Is AuF₂⁻ linear or bent?

Let ρ be the departure of the F–Au–F angle of AuF₂⁻ from 180°, in radians, and model the bend as motion in a whole plane with radius ρ. In cm⁻¹,

H = −0.53∇² + V, V = 15386ρ² − 5149ρ⁴ + 1010ρ⁶.

V was fitted to MP2/def2-TZVPPD energies along a relaxed scan to ρ = 0.8 (rms error 1 cm⁻¹), and K = 0.53 comes from the mass-weighted length of that path's inner part; the rounded numbers define H. Its levels E(n, ℓ) have n radial nodes and angular momentum ℓ. Bound γ = 1 − 4[E(0,1) − E(0,0)]/[E(1,0) − E(0,0)], which is −1 for a harmonic linear molecule and +1 for a rigidly bent one. All claims are about this model, not about experiment.

Bounds, including derived ones, are rounded outwards (lower ones down, upper ones up). Slacks come from the printed numbers.

V is lowest at 180°, with harmonic quantum 2√(0.53·15386) = 180.6. Put t = ρ². The uncertainty relation in sector ℓ is ⟨−∇²⟩⟨t⟩ ≥ (ℓ + 1)², so a line under V(t) gives a bound. V exceeds its tangent at t = b by (−5149 + 2020b + 1010t)(t − b)², which is nonnegative only for b ≥ 2.54. For ℓ = 0, b = 2.54901 gives −0.001 + 2√(0.53·8823.5745), so E(0,0) ≥ 136. For ℓ = 1, b = 2.54901 gives −0.001 + 4√(0.53·8823.5745), so E(0,1) ≥ 273. For ℓ = 2, b = 2.54901 gives −0.001 + 6√(0.53·8823.5745), so E(0,2) ≥ 410.

From above, the radial function ρ^p exp(−kt) has ⟨tʲ⟩ = (p + 1)…(p + j)/(2k)ʲ and kinetic energy 2Kk(1 + ℓ²/p), or 2Kk at ℓ = 0. For ℓ = 0, p = 0 and k = 84.9 give kinetic energy 89.99400 and ⟨V⟩ = 90.61249 − 0.35717 + 0.00124, so E(0,0) ≤ 180.2506. For ℓ = 1, p = 1 and k = 84.7 give kinetic energy 179.56400 and ⟨V⟩ = 181.65289 − 1.07658 + 0.00499, so E(0,1) ≤ 360.1453. For ℓ = 2, p = 2 and k = 84.5 give kinetic energy 268.71000 and ⟨V⟩ = 273.12426 − 2.16337 + 0.01255, so E(0,2) ≤ 539.6835.

Barta's bound, the least local energy Hψ/ψ of a nodeless radial function, can follow the shape of V. The function exp(−49.37t)(1 + 0.602t)^(−59) has local energy

(179.963 + 235.354t + 2716.43t² − 1486.09t³ − 649.978t⁴ + 366.028t⁵)/(1 + 0.602t)²,

which dips to 179.963 at t = 0 and 181.247 at t = 1.9. The table gives its minimum, checked by Sturm's theorem, and each bound's slack, which is its distance to the opposite bound in the last row of the final table, relative to the zero-point energy 180.3.

ℓ | Barta's function | bound | slack | slack of the tangent | slack from above
0 | exp(−49.37t)(1 + 0.602t)^(−59) | 179.96 | 0.16% | 25% | 0.00014%
1 | ρ exp(−49.04t)(1 + 0.599t)^(−60) | 359.96 | 0.10% | 48% | 0.00030%
2 | ρ² exp(−48.94t)(1 + 0.6t)^(−60) | 539.42 | 0.15% | 72% | 0.00063%

E(1,0) has a node, so Barta's bound does not reach it. Write V = −696.28 + 9094ρ² + (103 + 1010ρ²)(ρ² − 2.6)², and replace the square of R = ρ² − 2.6 by RPR ≤ R², where P projects on N states of the oscillator in front (and likewise for ρR, with ρ times those states), as Bazley and Fox do. That lowers every level and leaves a finite matrix. With Ritz values from above, in N + 2 states:

N | E(0,0) | E(0,1) | E(0,2) | E(1,0) | γ | time
1 | [−235, 181] | [−101, 361] | [34, 540] | [−3, 541] | no bound | 10 ms
2 | [77, 181] | [208, 361] | [340, 540] | [181, 540] | no bound | 10 ms
3 | [180.225, 180.251] | [360.01, 360.15] | [539.23, 539.69] | [382, 540] | [−2.6, −0.9] | 10 ms
4 | [180.25007, 180.25036] | [360.1433, 360.1448] | [539.6776, 539.6824] | [538.85, 539.33] | [−1.0067, −1.0039] | 10 ms
5 | [180.25034, 180.25036] | [360.14473, 360.14477] | [539.68227, 539.68238] | [539.3199, 539.3267] | [−1.00401, −1.00396] | 20 ms
6 | [180.25035, 180.25036] | [360.14476, 360.14477] | [539.68237, 539.68238] | [539.32647, 539.32663] | [−1.00397, −1.00396] | 20 ms

So in this model AuF₂⁻ is close to the linear limit. E(1,0) − E(0,2), which is zero for an oscillator, lies in [−0.35591, −0.35574].

Gaps and ratios use the printed bounds unless stated. Intermediate decimals and uncertified values are each rounded from full precision. The verdict uses the row N = 6.